A Landau-level droplet of six spin-polarized fermions at L = 32 with Gaussian repulsion: bounds from smaller clusters

Six spin-polarized fermions in the plane are restricted to one Landau level, with orbitals of angular momentum 0, 1, 2, … and total angular momentum L = 32, which leaves 163 states. A pair of relative angular momentum m (odd) has the energy V_m = (9/10)^m, as for a Gaussian potential in the lowest level. Bound the least interaction energy E.

Bounds are rounded outwards (lower ones down, upper ones up), the certificate's constant down, and the first term of each S(x) up. Gaps come from the printed numbers.

The energy is Σ V_m n_m, where n_m ≥ 0 is the mean number of pairs with that m, so conditions on the n_m bound it from below. The m of the 15 pairs sum to 6/2 times the part of L that isn't in the centre of mass, so Σ m n_m ≤ 6·32/2 = 96, a mean m ≤ 32/5. The optimum, on the convex hull of V_m, is n₅ = 4.5 and n₇ = 10.5, with V₅ ≈ 0.5905 and V₇ ≈ 0.4783, so E ≥ 4.5·0.5905 + 10.5·0.4783 → 7.67.

The guiding-centre structure factor at wave number √x is a mean square. Averaged over directions, that says S(x) = 3 exp(x/2) + Σ n_m L_m(x) ≥ 0, with Laguerre's L_m. With the first term rounded up, that optimum has S(0.5) ≈ 3.86 + 4.5·(−0.446) + 10.5·(−0.518) ≈ −3.6. Imposing it at 19 points up to x = 5 gives 8.11, at n₁ ≈ 3.17, n₅ ≈ 2.58, n₇ ≈ 1.66 and n₉ ≈ 7.59 (rounded afterwards). The rounded certificate is V_m ≥ 0.8896 − 0.049 m + 0.13 L_m(0.5) + 0.0028 L_m(3) for m = 1, 3, …, 31, so E ≥ 15·0.8896 − 0.049·96 − 0.13·3.86 − 0.0028·13.45 ≥ 8.10. The unrounded certificate, which isn't printed, proves the stronger 8.11.

Clusters give another bound. Let e_k(M) be the least energy of k particles with angular momentum M. Any k of the six have the same energy per pair as the whole, and a mean internal M ≤ 32(k − 1)/5, so the lower convex hull of e_k over all M ≤ 32 bounds that energy. Only M near the mean are listed, but the hull also takes in the others, bounded by diagonalization or by the hull for k − 1.
k = 3, mean M ≤ 64/5: for M = 8 to 17, e₃ ≥ 2.0288, 1.8906, 1.8762, 1.7532, 1.6209, 1.6209, 1.5152, 1.3897, 1.3897, 1.3093. The hull rests on M = 12 and 15, so E ≥ (15/3)·[(11/15)·1.6209 + (4/15)·1.3897] ≥ 7.79.
k = 4, mean M ≤ 96/5: for M = 15 to 24, e₄ ≥ 3.7142, 3.5895, 3.4681, 3.3299, 3.2917, 3.1792, 3.068, 2.9384, 2.9278, 2.8208. The hull rests on M = 18 and 22, so E ≥ (15/6)·[(7/10)·3.3299 + (3/10)·2.9384] ≥ 8.03.
k = 5, mean M ≤ 128/5: for M = 21 to 30, e₅ ≥ 6.1061, 5.9525, 5.7996, 5.6774, 5.5188, 5.4584, 5.331, 5.1973, 5.0925, 4.9473. The hull rests on M = 25 and 30, so E ≥ (15/10)·[(22/25)·5.5188 + (3/25)·4.9473] ≥ 8.17.

From above, the best single configuration, in the orbitals 2, 4, 5, 6, 7, 8, has n₁, n₃, …, n₁₅ ≈ 3.23, 2.13, 2.16, 2.30, 2.06, 1.71, 1.02, 0.39 and, from all its unrounded n_m, E ≤ 8.51. Diagonalization gives 2.64, 2.28, 2.52, 2.36, 1.92, 1.76, 1.07, 0.40 and E ≤ 8.32.
bound | largest matrix | E ≥ | gap/8.32 | time
pairs | 1 | 7.67 | 7.8% | –
pairs and S(x) | 1 | 8.11 | 2.5% | 6 ms
k = 3 | 24 | 7.79 | 6.4% | 10 ms
k = 4 | 206 | 8.03 | 3.5% | 50 ms
k = 5 | 255 | 8.17 | 1.8% | 50 ms

For L = 29 to 34, the best of these methods, rerun at each L, put E in [8.63, 8.79], [8.47, 8.61], [8.31, 8.45], [8.17, 8.32], [8.03, 8.14], [7.90, 8.09]. So it falls strictly on reaching L = 30, 31 and 33, where the lowest state can't be a centre-of-mass excitation.